The saturation field of a spin-½ Heisenberg branched chain with four sites and one pendant spin per cell

Each cell n ∈ ℤ has spins aₙ, bₙ, cₙ and dₙ of length ½ (ħ = 1), and

H = H₀ − h Sᶻ_total, with H₀ = Σₙ [aₙ·bₙ + aₙ·aₙ₊₁ + bₙ·cₙ + cₙ·dₙ].

Bracket h_sat, the least h at which the polarized state is a ground state.

Upper bounds are rounded up.

The polarized state has ⟨H₀⟩ = 1 per cell. A magnon (one spin lowered by a step) of momentum k costs an eigenvalue of h + T, where the Hermitian matrix T has

T_aa = −1.5 + cos k, T_bb = −1, T_cc = −1, T_dd = −0.5, T_ab = 0.5, T_ac = 0, T_ad = 0, T_bc = 0.5, T_bd = 0, T_cd = 0.5.

With u = cos k, det(h + T) = h⁴ + uh³ − 4h³ − 2.5uh² + 5h² + 1.5uh − 2h − 0.125u + 0.125. This is h(h − 1)(h² − 2h + 0.5) at k = 0 and h⁴ − 5h³ + 7.5h² − 3.5h + 0.25 at k = π. Over all k, the largest root in h occurs at k = π. Below it a magnon lowers the energy, so h_sat ≥ h₁ ≈ 2.66612.

For each spin let ν = ½ − Sᶻ and β = S⁺. Then, summing the quadratic form over sites, H = const + β†(h + T)β + V, with

V = Σₙ [ν(aₙ)ν(bₙ) + ν(aₙ)ν(aₙ₊₁) + ν(bₙ)ν(cₙ) + ν(cₙ)ν(dₙ)].

Every part is nonnegative at h₁, so h_sat = h₁ exactly.

For comparison, H is the sum of the translates of

K = a₁·b₁ + a₁·a₂ + b₁·c₁ + c₁·d₁ − h[(1/2) (aᶻ₁ + aᶻ₂) + bᶻ₁ + cᶻ₁ + dᶻ₁],

whose polarized state lies below all its states with 1, 2, 3 and 4 magnons beyond h ≈ 2.839, 1.917, 1.221 and 0.582 respectively (no larger number needs more than the highest of these), so h_sat ≤ 2.839. Adding to K the best terms that cancel between translates gives 2.66613.

With coupling g on cₙ·dₙ, the cluster a₁…c₂ confirms each h₁ as h_sat to 0.00001:

g | h₁ | reached at
−1 | 2.6599 | k = π
0.25 | 2.6624 | k = π
0.5 | 2.6633 | k = π
1.5 | 2.6723 | k = π
2 | 2.6950 | k = π
3 | 3.3430 | k = π